Cutting a C₂₄H₁₆ non-Kekulé diradical with five hexagons into fragments: lower bounds in the Hubbard model

The molecule is C₂₄H₁₆, with the SMILES [CH2]c1cc([CH]c2ccccc2)c2ccc3cccc4ccc1c2c43. Its 24 carbons, numbered in that order, have one π orbital each, and the 28 bonds are 1–2–…–11, 12–13–…–24, 2–22, 4–12, 6–11, 12–23, 15–24 and 19–24. The Hamiltonian is H = −t Σ hᵢⱼ + U Σ nᵢ↑nᵢ↓, where hᵢⱼ = Σσ (c†ᵢσ cⱼσ + h.c.) hops along a bond. Here t = 1 and U = 3, so energies are in units of t.

We bound E₀, the lowest energy of this finite lattice model with 24 π electrons, using interacting pieces of at most six atoms.

Bounds are rounded outwards (lower ones down, upper ones up), unless marked “about”. Gaps and percentages come from the printed numbers.

From above, the best determinant found, with Sᶻ = 1, gives −16.240 and a matrix-product state of bond dimension 300 gives E₀ ≤ −18.582, with a hopping energy of −29.1. For a lower bound, put xᵢ = nᵢ − 1 and qᵢ = xᵢ²/2. Since Σxᵢ = 0, the on-site terms equal 3Σqᵢ. If H is cut into pieces, E₀ is at least the sum of their lowest eigenvalues, each taken over all electron numbers N and spins S (Anderson's bound).

Start with the bonds. Each term is shared equally among those of the 28 pieces that contain it. Like pieces share a row.

piece | how many | N, S | energy ≥
−h₁₂ + 3q₁ + q₂ | 1 | 2, 0 | −1.23607
−h₂₃ + q₂ + (3/2)q₃ | 12 | 2, 0 | −1.47039
−h₂,₂₂ + q₂ + q₂₂ | 7 | 2, 0 | −1.56156
−h₇₈ + (3/2)(q₇ + q₈) | 8 | 2, 0 | −1.38601

So E₀ ≥ −1.23607 − 12×1.47039 − 7×1.56156 − 8×1.38601 = −40.89975. The pieces' ground states disagree: ⟨q₂⟩ is 0.138 in {1, 2} but 0.189 in {2, 22} (the symmetry-averaged trial state has 0.158). Moving a little of a term to the piece where it contributes the higher energy raises the sum.

The next table tunes the shares, then adds a free-electron piece that spans the whole graph (its minimum is −Σ|one-electron levels|), and then lets overlapping pieces trade terms Sᵢ·Sⱼ, xᵢxⱼ and longer hops that cancel in the sum. A piece that lies inside a larger one is dropped. A linking piece is a bond that those rings miss, with its neighbours if that makes at most six.

pieces | how many | atoms in each | equal | tuned | free piece | trades | gap/hopping energy | seconds
bonds | 28 | 2 | −40.90 | −40.83 | −28.79 | −28.79 | 35% | 7.5
stars (an atom and its neighbours) | 23 | 3–4 | −24.72 | −22.06 | −22.06 | −21.84 | 11% | 8.5
connected triples | 41 | 3 | −27.46 | −25.57 | −24.11 | −24.05 | 19% | 18
hexagons with linking pieces | 8 | 4–6 | −23.12 | −22.00 | −21.63 | −21.32 | 9.4% | 22
connected sets of four | 69 | 4 | −27.42 | −21.64 | −21.64 | −20.91 | 8.0% | 110
bonds with all their neighbours | 27 | 4–6 | −24.44 | −21.22 | −21.22 | −20.16 | 5.4% | 120

For the bonds with all their neighbours, the three steps remove 55%, 0% and 18% of the equal shares' gap. The connected sets of four end above the hexagons with linking pieces, although the latter have up to six atoms. Without the free piece, the tuned bonds do worse than simply dropping U, which gives about −32.74.

Here is a whole certificate on the hexagons with linking pieces, with the shares from the column “free piece” rounded. A piece's slack is its mean in the trial state less its bound.

piece | copies | N, S | energy ≥ | slack
−h₁₂ − 0.7(h₂₃ + h₂,₂₂) + 3q₁ + 2.9q₂ + 0.9q₃ − 0.3q₂₂ | 1 | 4, 1 | −1.776 | 0.179
−0.2h₂₃ − 0.1(h₂,₂₂ + h₃₄ + h₂₂,₂₃) + 0.1(q₂ + q₁₂) + q₃ + 0.6q₂₂ + 0.3q₂₃ | 1 | 6, 0 or 6, 1 | −0.351 | 0.176
−0.8(h₃₄ + h₄₅ + h₄,₁₂) − 0.1h₅₆ + 1.1q₃ + 3.1q₄ + 1.5q₅ − 0.1q₆ + 0.4q₁₂ | 1 | 4, 1 or 6, 1 | −1.845 | 0.313
−0.1h₄₅ − 0.9h₅₆ − 0.7(h₆₇ + h₆,₁₁) − 0.1q₄ + 1.5q₅ + 3.5q₆ + 0.2(q₇ + q₁₁) | 1 | 4, 1 or 6, 1 | −1.776 | 0.233
−0.3(h₆₇ + h₆,₁₁) − (h₇₈ + h₈₉ + h₉,₁₀ + h₁₀,₁₁) − 0.4q₆ + 2.8(q₇ + q₁₁) + 3(q₈ + q₉ + q₁₀) | 1 | 6, 0 | −3.411 | 0.117
−0.8h₁₂,₁₃ − 0.6h₁₂,₂₃ − h₁₃,₁₄ − 0.7h₁₄,₁₅ − 0.3(h₁₅,₂₄ + h₂₃,₂₄) + 2.5q₁₂ + 3(q₁₃ + q₁₄) + 1.6q₁₅ + 1.5q₂₃ + 1.3q₂₄ | 1 | 6, 0 | −2.508 | 0.623
−0.7(h₁₅,₁₆ + h₁₈,₁₉) − 0.2(h₁₅,₂₄ + h₁₉,₂₄) − (h₁₆,₁₇ + h₁₇,₁₈) + 1.4(q₁₅ + q₁₉) + 3(q₁₆ + q₁₇ + q₁₈) + 0.5q₂₄ | 1 | 6, 0 | −2.693 | 0.327
−0.7h₁₉,₂₀ − 0.3h₁₉,₂₄ − h₂₀,₂₁ − 0.8h₂₁,₂₂ − 0.5h₂₂,₂₃ − 0.2h₂₃,₂₄ + 1.6q₁₉ + 3(q₂₀ + q₂₁) + 2.7q₂₂ + 1.2(q₂₃ + q₂₄) | 1 | 6, 0 | −2.315 | 0.563
−0.1(h₂₃ + h₃₄ + h₄₅) − 0.2(h₂,₂₂ + h₄,₁₂ + h₁₂,₁₃ + h₂₁,₂₂) − 0.4(h₁₂,₂₃ + h₂₂,₂₃) − 0.3(h₁₄,₁₅ + h₁₅,₁₆ + h₁₈,₁₉ + h₁₉,₂₀) − 0.5(h₁₅,₂₄ + h₁₉,₂₄ + h₂₃,₂₄) | 1 | free | −5.130 | 0.690

So E₀ ≥ −1.776 − 0.351 − 1.845 − 1.776 − 3.411 − 2.508 − 2.693 − 2.315 − 5.130 = −21.805. The slacks add up to 3.221, which is this certificate's gap up to rounding, and 21% of that lies in the free piece. The best entry in the table of all the cuts gives −20.16 ≤ E₀ ≤ −18.582.